A trapped atom with Weyl spin–orbit coupling

A spin-½ particle in three continuum dimensions has H = ½p² + ½r² + 2σ·p + 0.1σ·L, with Pauli matrices σ and ħ = m = 1. Enclose E, the lowest level of total angular momentum J = 3/2.

Bounds, including intermediate ones, are rounded outwards (lower ones down, upper ones up). Relative gaps and percentages come from the printed numbers.

The oscillator states (n, ℓ) in this sector have ℓ = 1 or 2, and energy 2n + ℓ + 3/2. On them σ·L = 1 and −3. The term in σ·p joins (n, 1) to (n, 2), with the squared element 4(n + 5/2), and (n, 2) to (n + 1, 1), with 4(n + 1). The sector is a chain with energies aᵢ and bonds bᵢ from i to i + 1:
i | n, ℓ | aᵢ | bᵢ²
0 | 0, 1 | 2.6 | 10
1 | 0, 2 | 3.2 | 4
2 | 1, 1 | 4.6 | 14
3 | 1, 2 | 5.2 | 8
4 | 2, 1 | 6.6 | 18
5 | 2, 2 | 7.2 | 12
6 | 3, 1 | 8.6 | 22
7 | 3, 2 | 9.2 | 16
8 | 4, 1 | 10.6 | 26
9 | 4, 2 | 11.2 | 20
10 | 5, 1 | 12.6 | 30
11 | 5, 2 | 13.2 | 24
12 | 6, 1 | 14.6 | 34
13 | 6, 2 | 15.2 | 28

Cutting the chain gives upper bounds. For lower bounds, Cauchy–Schwarz trades each bond b of the tail for shifts −w and −b²/w of its two sites. If the tail then stays above ε, there are at most as many levels below ε as negative pivots dᵢ = aᵢ − ε − bᵢ²/dᵢ₊₁.

Keep 6 sites, with w alternating between 2 and 2.7 from b₅ on. Site 6 becomes 8.6 − 2.7 − 12/2 ≥ −0.100, and site 7 becomes 9.2 − 2 − 22/2.7 ≥ −0.949. Every two sites these rise by 0 and 0.52. At ε = −1.062:
  d₅ = 8.262 − 2 ≈ 6.262
  d₄ = 7.662 − 18/6.262 ≈ 4.787519
  d₃ = 6.262 − 8/4.787519 ≈ 4.5909884
  d₂ = 5.662 − 14/4.5909884 ≈ 2.6125477
  d₁ = 4.262 − 4/2.6125477 ≈ 2.730927
  d₀ = 3.662 − 10/2.730927 ≈ 0.00024
With no negative pivots, E ≥ −1.062. The plain cut at ε = −1.034 has
  d₅ = 8.234
  d₄ = 7.634 − 18/8.234 ≈ 5.447942
  d₃ = 6.234 − 8/5.447942 ≈ 4.765556
  d₂ = 5.634 − 14/4.765556 ≈ 2.69625
  d₁ = 4.234 − 4/2.69625 ≈ 2.75046
  d₀ = 3.634 − 10/2.75046 ≈ −0.0018
With one negative pivot, E ≤ −1.034.

Keep 12 sites, with w alternating between 2 and 2.4 from b₁₁ on. Site 12 becomes 14.6 − 2.4 − 24/2 ≥ 0.2000000, and site 13 becomes 15.2 − 2 − 34/2.4 ≥ −0.9666667. Every two sites these rise by 0 and 0.33. At ε = −1.0559630:
  d₁₁ = 14.255963 − 2 ≈ 12.255963
  d₁₀ = 13.655963 − 30/12.255963 ≈ 11.208175
  d₉ = 12.255963 − 20/11.208175 ≈ 10.4715512
  d₈ = 11.655963 − 26/10.4715512 ≈ 9.1730453
  d₇ = 10.255963 − 16/9.1730453 ≈ 8.5117222
  d₆ = 9.655963 − 22/8.5117222 ≈ 7.0712922
  d₅ = 8.255963 − 12/7.0712922 ≈ 6.5589606
  d₄ = 7.655963 − 18/6.5589606 ≈ 4.9116257
  d₃ = 6.255963 − 8/4.9116257 ≈ 4.6271744
  d₂ = 5.655963 − 14/4.6271744 ≈ 2.6303584
  d₁ = 4.255963 − 4/2.6303584 ≈ 2.7352577
  d₀ = 3.655963 − 10/2.7352577 ≈ 0.00000035
With no negative pivots, E ≥ −1.0559630. The plain cut at ε = −1.0559597 has
  d₁₁ = 14.2559597
  d₁₀ = 13.6559597 − 30/14.2559597 ≈ 11.5515766
  d₉ = 12.2559597 − 20/11.5515766 ≈ 10.5245943
  d₈ = 11.6559597 − 26/10.5245943 ≈ 9.18555569
  d₇ = 10.2559597 − 16/9.18555569 ≈ 8.514094478
  d₆ = 9.6559597 − 22/8.514094478 ≈ 7.072009045
  d₅ = 8.2559597 − 12/7.072009045 ≈ 6.559129291
  d₄ = 7.6559597 − 18/6.559129291 ≈ 4.911693014
  d₃ = 6.2559597 − 8/4.911693014 ≈ 4.627193412
  d₂ = 5.6559597 − 14/4.627193412 ≈ 2.630367564
  d₁ = 4.2559597 − 4/2.630367564 ≈ 2.735259683
  d₀ = 3.6559597 − 10/2.735259683 ≈ −0.00000030
With one negative pivot, E ≤ −1.0559597.

In exact arithmetic, with gaps relative to the oscillator energy 1:
sites | first w | lower | upper | relative gap | seconds
1 | 4 | −1.5 | 2.7 | 4.2 | 0.02
2 | 2 | −1.4 | −0.2 | 1.2 | 0.03
3 | 3.3 | −1.13 | −0.64 | 0.49 | 0.04
4 | 2 | −1.12 | −0.90 | 0.22 | 0.04
5 | 2.9 | −1.064 | −0.986 | 0.078 | 0.03
6 | 2 | −1.062 | −1.034 | 0.028 | 0.04
8 | 2 | −1.0564 | −1.0542 | 0.0022 | 0.03
10 | 2 | −1.055977 | −1.055876 | 1.0e-4 | 0.04
12 | 2 | −1.0559630 | −1.0559597 | 3.3e-6 | 0.05
15 | 2.4 | −1.0559625483 | −1.0559625384 | 9.9e-9 | 0.04

The eigenstate's weights on sites 0 to 11 are about 0.2580, 0.3449, 0.1994, 0.1304, 0.0432, 0.0181, 0.0043, 0.0013, 2.5e-4, 5.9e-5, 9.4e-6 and 1.8e-6 (uncertified). Second-order perturbation theory from site 0 gives 2.6 − 10/0.6 ≈ −14.067, which is below the best lower bound by 1300% of 1.

The lowest level at four values of J:
J | without σ·p | lower | upper
1/2 | 1.5 | −1.42131 | −1.42130
3/2 | 2.6 | −1.05597 | −1.05596
5/2 | 3.7 | −0.59228 | −0.59227
7/2 | 4.8 | −0.06592 | −0.06591
Of these, J = 1/2 is the lowest.